The Hartree–Fock weight in SeH⁻, from energy moments

SeH⁻ has a bond of 1.48 Å, with z pointing from Se to H. Ĥ is the Coulomb Hamiltonian of 8 electrons (28 more are frozen) in 9 orbitals: 7σ² 8σ² 4π⁴ of Hartree–Fock (RHF) in aug-cc-pVDZ, and the span of their 5 most occupied MP2 natural virtuals. Its rounded integrals define a finite-basis problem, not the continuum one. Energies are in mEh, with totals counted from E(RHF) = −2400.427 Eh. The Fock levels are 7σ −617 (84% on Se), 8σ −246 (63% on Se), 4π −90 (100% on Se), 9σ 534 (55% on Se), 5π 672 and 2δ 758. Percentages are uncertified weights of orbitals on atoms and, below, of vectors in excitations i → a of the RHF determinant (only the largest are listed).

ψ is the lowest of 1380 ¹A₁ states (in C₂v), with energy E₀. Bound w = |⟨Φ|ψ⟩|², for the RHF determinant Φ, from its Lanczos coefficients a_k (diagonal) and b_k, which encode its energy moments, and a sharp floor under the second level. Bounds are rounded outwards. Widths are taken from the printed bounds; other table entries, intermediate steps and diagnostics use unrounded values.

As exceptions, (V/D)², the share of the variance and the share of the slack come from the printed numbers.

The second ¹A₁ level (95% 4π → 5π), rounded down, is β = 404. A verified Cholesky factorization of Ĥ − β plus a rank-one term proves that only ψ lies below it (this step needs the whole matrix, and is not timed below). So w is Φ's whole weight below 404. These are the heaviest excitations in ψ, each with the norm V and mean energy D of its part of ĤΦ, and the first-order weight (V/D)² (all uncertified):
excitation | coupling V | energy D | (V/D)² | weight in ψ
4π² → 2δ² | 169 | 1338 | 0.016 | 0.012
8σ² → 9σ² | 112 | 966 | 0.013 | 0.0092
8σ 4π → 9σ 5π | 147 | 1212 | 0.015 | 0.0090
4π² → 5π² | 120 | 1147 | 0.011 | 0.0078
8σ 4π → 5π 2δ | 124 | 1333 | 0.0087 | 0.0061

Their V² make up 83% of the variance, b₁² = 334.56². With a₁ = 0, Cantelli's inequality gives w ≥ 404²/(404² + 334.56²) ≈ 0.593. Next, a₂ = 1472.00, so the Ritz values are 736 ∓ √(736² + 334.56²) = −72.47 and 1544.47. As E₀ is below the first, averaging (Ĥ − 1544.47)² in Φ gives w ≤ (334.56² + 1544.47²)/1616.94² ≈ 0.956 (Gauss). For the other side, the pivots of the Lanczos matrix minus β start from d₁ = −404, with d₂ = 1472.00 − 404 + 334.56²/404 = 1345.1. Closing the chain with a* = β + b₂²/d₂ = 404 + 497.24²/1345.1 = 587.8 makes β an eigenvalue, with the levels −93.1, 404 and 1748.9 (Gauss–Radau) and the lowest eigenvector (1, −0.2783, 0.2032). No spectrum with these moments has less weight below β (Chebyshev–Markov–Stieltjes), so w ≥ 1/(1 + 0.2783² + 0.2032²) ≈ 0.893.

Repeating this for 7 steps (14 ms to find a_k and b_k), the lowest levels also enclose E₀ (Lehmann, Ritz). The last column uses the uncertified w = 0.94520:
k | a_k | b_k | d_k | a* | E₀ ≥ | E₀ ≤ | w ≥ | w ≤ | width/(1 − w)
1 | 0 | 335 | −404 | 127 | −277.1 | 0 | 0.593 | 1 | 7.4
2 | 1472 | 497 | 1345 | 588 | −93.2 | −72.4 | 0.893 | 0.956 | 1.1
3 | 2452 | 786 | 1864 | 735 | −79.3 | −77.1 | 0.9392 | 0.9477 | 0.16
4 | 2344 | 1275 | 1609 | 1414 | −78.24 | −77.67 | 0.9436 | 0.9463 | 0.049
5 | 2766 | 1150 | 1352 | 1381 | −78.03 | −77.87 | 0.94468 | 0.94558 | 0.016
6 | 3177 | 1319 | 1796 | 1372 | −77.964 | −77.922 | 0.94506 | 0.94535 | 0.0053
7 | 2883 | 1436 | 1510 | 1769 | −77.950 | −77.936 | 0.94516 | 0.94527 | 0.0020

At k = 3, 71% of the slack is in the lower bound, whose spectrum puts 0.014 at 404. The true second level has no weight, and the heaviest excited levels have 0.0024 at 774 (41% 4π² → 9σ 2δ), 0.011 at 1266 (34% 8σ 4π → 9σ 5π) and 0.021 at 1401 (34% 8σ 4π → 5π 2δ), uncertified. Lowering β to 163 or 18 would leave w ≥ 0.922 or 0.827. Knowing E₀ = −77.95 would give Eckart's w ≥ 404/481.95 ≈ 0.838, and Gordon's w ≤ 1/(1 + (77.95/334.56)²) ≈ 0.949, and then [0.9380, 0.9460] at k = 2, [0.94442, 0.94543] at k = 3 and [0.94498, 0.94526] at k = 4.

Varying Se–H, with new orbitals each time:
Se–H | b₁ | a₂ | b₂ | β | w ≥ (Cantelli) | w at k = 2 | w later | heaviest excitation
1.30 Å | 340 | 1537 | 502 | 428 | 0.613 | [0.902, 0.958] | [0.9476, 0.9497] at k = 4 | 1.2% 4π² → 2δ²
1.48 Å | 335 | 1472 | 497 | 404 | 0.593 | [0.893, 0.956] | [0.9436, 0.9463] at k = 4 | 1.2% 4π² → 2δ²
1.70 Å | 328 | 1398 | 510 | 352 | 0.534 | [0.871, 0.953] | [0.9365, 0.9385] at k = 5 | 1.7% 8σ² → 9σ²
2.00 Å | 320 | 1325 | 546 | 273 | 0.420 | [0.820, 0.951] | [0.9182, 0.9207] at k = 6 | 3.5% 8σ² → 9σ²
2.40 Å | 311 | 1283 | 590 | 182 | 0.254 | [0.718, 0.950] | [0.8781, 0.8826] at k = 7 | 7.1% 8σ² → 9σ²

So w falls at each step from 1.30 Å to 2.40 Å.